Young-diagram inequalities for the SU(4) dimerized J₁–J₂ chain

For each n ∈ ℤ, the sites aₙ and bₙ have four states (colours), P swaps two sites, and

H = Σₙ [2 P(aₙ, bₙ) + 4 P(bₙ, aₙ₊₁) + P(aₙ, aₙ₊₁) + P(bₙ, bₙ₊₁)].

Bound the ground-state energy per cell, e, in exact rationals.

Bounds and percentage ranges are rounded outwards (lower ends down, upper ends up), but values after ≈ are rounded to the nearest. The gap and percentages come from the printed bounds.

Averaged over n, let x = ⟨P(aₙ, bₙ)⟩, y = ⟨P(bₙ, aₙ₊₁)⟩ and z = ⟨P(aₙ, aₙ₊₁) + P(bₙ, bₙ₊₁)⟩/2, so that e = 2x + 4y + 2z. A block here is two groups of sites, with one coupling inside each and one between them. The sum P(A) of all swaps in a group equals Σ(column − row) over the boxes of its Young diagram, which has at most four rows and is written by row lengths. The swaps across are P(A; B) = P(A ∪ B) − P(A) − P(B), and α⊗β → γ gives the diagrams of A, B and A ∪ B. A block's lowest level, averaged over its images under the lattice's symmetries, is a linear inequality on the means, and a linear program combines these.

Single bonds give x ≥ −1, y ≥ −1 and z ≥ −1, so e ≥ −2 − 4 − 2 = −8. Such blocks of three or four gain nothing in x, y and z alone.

Blocks of up to five sites:
- 2P(a₁, a₂; b₁) − P(a₁, a₂) is least for [11]⊗[1] → [111], at 2(−3 + 1) − (−1) = −3, tied with [2]⊗[1] → [21], so 2x + 2y − z ≥ −3.
- P(a₁, b₁, b₂, a₃; a₂) is least for [211]⊗[1] → [2111], at −5 + 2 = −3, so x + y + 2z ≥ −3 (the last optimum had −4).
Then e = (2/5)(2x + 2y − z) + (6/5)(x + y + 2z) + 2y ≥ −6/5 − 18/5 − 2 = −34/5 = −6.8. An optimal point is x = −4/5, y = −1, z = −3/5. Such blocks of six gain nothing in x, y and z alone.

Bring in the uncoupled p = ⟨P(bₙ, aₙ₊₂)⟩, which must cancel in the end:
- P(b₁, a₂, b₃, a₄; b₂, a₃) is least for [211]⊗[2] → [2211], at −5 + 2 − 1 = −4, tied with [22]⊗[11] → [2211], [22]⊗[2] → [222] and [31]⊗[11] → [3111], so x + 2z + p ≥ −2.
- 2P(b₁, a₃; a₂) − P(b₁, a₃) is least for [11]⊗[1] → [111], at 2(−3 + 1) − (−1) = −3, tied with [2]⊗[1] → [21], so 2y + 2z − p ≥ −3.
Then e = (2/3)(2x + 2y − z) + (2/3)(x + 2z + p) + (4/3)y + (2/3)(2y + 2z − p) ≥ −2 − 4/3 − 4/3 − 2 = −20/3 ≈ −6.6667. An optimal point is x = −7/9, y = −1, z = −5/9, p = −1/9.

Bring in the uncoupled q = ⟨P(aₙ, bₙ₊₁)⟩ and r = ⟨P(aₙ, aₙ₊₂) + P(bₙ, bₙ₊₂)⟩/2, which must cancel in the end:
- 2P(a₂, b₂, a₃, b₃; b₁, a₄) + 3P(a₂, b₂, a₃, b₃) is least for [1111]⊗[11] → [2211], at 2(−5 + 6 + 1) + 3×(−6) = −14, tied with [1111]⊗[2] → [3111] and [211]⊗[2] → [2211], so 6x + 7y + 10z + 4p + 3q + 4r ≥ −14.
- 3P(a₁, b₁, a₃; a₂) − P(a₁, b₁, a₃) is least for [111]⊗[1] → [1111], at 3(−6 + 3) − (−3) = −6, tied with [21]⊗[1] → [211] and [3]⊗[1] → [31], so −x + 3y + 6z − p − r ≥ −6.
- 2P(a₁, b₂; b₁) − P(a₁, b₂) is least for [11]⊗[1] → [111], at 2(−3 + 1) − (−1) = −3, tied with [2]⊗[1] → [21], so 2x + 2z − q ≥ −3.
Then e = (8/11)(2x + 2y − z) + (3/44)(6x + 7y + 10z + 4p + 3q + 4r) + (3/11)(−x + 3y + 6z − p − r) + (9/44)(2x + 2z − q) + (5/4)y ≥ −24/11 − 21/22 − 18/11 − 27/44 − 5/4 = −73/11 ≈ −6.6364. An optimal point is x = −17/22, y = −1, z = −6/11, p = −1/11, q = 4/11, r = 13/22.

All two-group blocks of up to six among seven consecutive sites (ordered a₁, b₁, a₂, …), with 9 unknowns, stay at −73/11. The uncoupled p, q and r were picked with hindsight, by trying subsets of the means in this program's certificate.

From above, take products of antisymmetrized blocks. A swap is −1 inside one, and between blocks its mean is the chance of equal colours. Periods of 1, 2, 3 and 4 cells were searched.
- Single sites, repeated every two cells: give colour 1 to a₁, colour 2 to b₁, colour 3 to a₂ and colour 4 to b₂. Then x = 0, y = 0 and z = 0, so e ≤ 0.
- Pairs, repeated every two cells: antisymmetrize b₁a₂ in colours {1, 2} and b₂a₃ in colours {3, 4}. Then x = 0, y = −1 and z = 0, so e ≤ −4.
- Up to four sites, repeated every two cells: antisymmetrize b₁a₂b₂a₃ in a singlet. Then x = (1/4 − 1)/2 = −3/8, y = −1 and z = (2×1/4 − 2×1)/4 = −3/8, so e ≤ −11/2 = −5.5.

Numerically, weighted clusters of 8 sites certify e ≥ −6.251 (5 s), and a matrix-product state of bond dimension 32 certifies e ≤ −5.838 (4 s). The gap between the rational bounds −73/11 and −11/2 is 1.136, about 14% of the best upper bound's depth below the infinite-temperature energy of 2. By the numerical bounds, the rational lower bound's own error is 33 to 71% of that gap.

The matrix-product state has x = −0.614, y = −0.960, z = −0.385, p = −0.193, q = 0.384 and r = 0.393 (uncertified).

With coupling J on the z bonds, e = 2x + 4y + 2Jz. Keep to coupled pairs. Other blocks then matter too:
- 2P(a₁, b₁; a₂) − P(a₁, b₁) is least for [11]⊗[1] → [111], at 2(−3 + 1) − (−1) = −3, tied with [2]⊗[1] → [21], so −x + 2y + 2z ≥ −3.

J | optimal x, y, z | e ≥
0 to 2 | −4/5, −1, −3/5 | −28/5 − (6/5)J
2 to 10/3 | −1/2, −1, −3/4 | −5 − (3/2)J
10/3 to 16 | −1/3, −2/3, −1 | −10/3 − 2J